Is Seidl's plan optimal for three electrons with a softened Coulomb repulsion?

On a continuous line, the unit cells from x = 0 to 11 have constant densities ρ = A 0.15, B 0.15, C 0.15, D 0.55, E 0.15, F 0.2, G 0.35, H 0.3, J 0.2, K 0.35, L 0.45. Pairs at distance d repel with w = 1/√(d² + 9). V is the least mean repulsion of any plan, a joint distribution of the 3 positions with density ρ.

Bounds on V are rounded outwards (lower ones down, upper ones up), and percentages come from the printed numbers. Numbers after “at least” are rounded down, and those after “within” up, as is the constant κ.

With ∫xρ = 18.65 and ∫x²ρ = 144.700, the mean d² of a pair is at most (144.700 − 347.823/3) ≈ 28.76, which would need a fixed centre of mass. As w is falling and convex in d², V ≥ 0.488.

The running totals of ρ are 0.15, 0.3, 0.45, 1, 1.15, 1.35, 1.7, 2, 2.2, 2.55, 3. Seidl's plan puts particles where they reach t, t + 1 and t + 2, for t uniform in (0, 1), moving linearly through
t | positions | repulsion, at the unrounded positions
0 | 0, 4, 8 | 0.517
0.15 | 1, 5, 8.75 | 0.529
0.2 | 1.33, 5.25, 9 | 0.532
0.3 | 2, 5.75, 9.29 | 0.551
0.35 | 2.33, 6, 9.43 | 0.560
0.45 | 3, 6.29, 9.71 | 0.580
0.55 | 3.18, 6.57, 10 | 0.575
0.7 | 3.45, 7, 10.33 | 0.572
1 | 4, 8, 11 | 0.567
Integrating over t gives V ≤ 0.5583180. The plan would be optimal if w were convex in d, but w is concave below d ≈ 2.12. The tangent at d = 3.82 stays under w down to 0, and using it on that stretch makes w convex and gives V ≥ 0.5573457. The two differ because neighbours come within 3.00.

A plan on cell centres becomes a continuous one, with the same distances, when all particles slide together across their cells. This one gives V ≤ 0.5599:
probability | cells | d | repulsion, rounded
0.15 | AEJ | 4, 8, 4 | 0.2000 + 0.1170 + 0.2000 = 0.5170
0.05 | BFJ | 4, 7, 3 | 0.2000 + 0.1313 + 0.2357 = 0.5670
0.1 | BFK | 4, 8, 4 | 0.2000 + 0.1170 + 0.2000 = 0.5170
0.05 | CFK | 3, 7, 4 | 0.2357 + 0.1313 + 0.2000 = 0.5670
0.1 | CGK | 4, 7, 3 | 0.2000 + 0.1313 + 0.2357 = 0.5670
0.1 | DGK | 3, 6, 3 | 0.2357 + 0.1491 + 0.2357 = 0.6205
0.15 | DGL | 3, 7, 4 | 0.2357 + 0.1313 + 0.2000 = 0.5670
0.3 | DHL | 4, 7, 3 | 0.2000 + 0.1313 + 0.2357 = 0.5670

For a lower bound, take any plan and round each coordinate up or down at random, independently and without bias, to a mesh of spacing h. That adds a variance of h²/6 on average, so if w″ ≤ κ the repulsion rises by at most κh²/6 for each pair, or κh²/2 in all. Here w″ peaks at d² = 13.5, and κ = 0.0075 suffices. Whatever the plan, each cell's weight goes equally to its ends, giving node occupations m. So for any potential u on the nodes, the rounded plan costs at least the mesh bound, Σmu + min(repulsion − Σu), minimized over all their configurations. For h = 1, with an optimal u rounded:
x = 0, 1, 2, 3, 4, 5, 6, 7, 8, 9, 10, 11: m = 0.075, 0.15, 0.15, 0.35, 0.35, 0.175, 0.275, 0.325, 0.25, 0.275, 0.4, 0.225; u = 0, 0.0428, 0.0927, 0.1427, 0.1962, 0.2034, 0.2034, 0.2034, 0.2034, 0.1534, 0.1034, 0.05
Rounded down, Σmu is 0.44222 and the minimum is 0.11740, with particles at 1, 5 and 8.

Finer meshes, with upper bounds from sliding plans across cells of side h (the best of which stands for V in gap/V), give
h | nodes | mesh bound | κh²/2, rounded up | V ≥ | V ≤ | gap/V | time
1 | 12 | 0.5596 | 0.0038 | 0.5558 | 0.5599 | 0.73% | 0.01 s
1/2 | 23 | 0.55864 | 0.00094 | 0.55770 | 0.55873 | 0.18% | 0.01 s
1/4 | 45 | 0.558398 | 0.000235 | 0.558163 | 0.558423 | 0.047% | 0.03 s
1/8 | 89 | 0.558338 | 0.000059 | 0.558279 | 0.558345 | 0.012% | 0.09 s
1/16 | 177 | 0.5583226 | 0.0000147 | 0.5583079 | 0.5583242 | 0.0029% | 0.4 s
1/32 | 353 | 0.5583191 | 0.0000037 | 0.5583154 | 0.5583196 | 0.00075% | 3 s

The best of these bounds are 0.5583154 ≤ V ≤ 0.5583180, so Seidl's plan is within 0.00047%, but not proved optimal. Changing the range in w = 1/√(d² + s), and taking the better of the mesh h = 1/16 and the bounds from Seidl's plan:
s | V ≥ | V ≤ | Seidl's plan | which is
1 | 0.6802 | 0.6803 | 0.6803 | optimal, as the tangent at d = 1.28 leaves w unchanged at all its distances
4 | 0.6246 | 0.6247 | 0.6247 | optimal, as the tangent at d = 2.55 leaves w unchanged at all its distances
25 | 0.43798 | 0.43800 | 0.44013 | too high by at least 0.48%
81 | 0.29093 | 0.29094 | 0.29349 | too high by at least 0.87%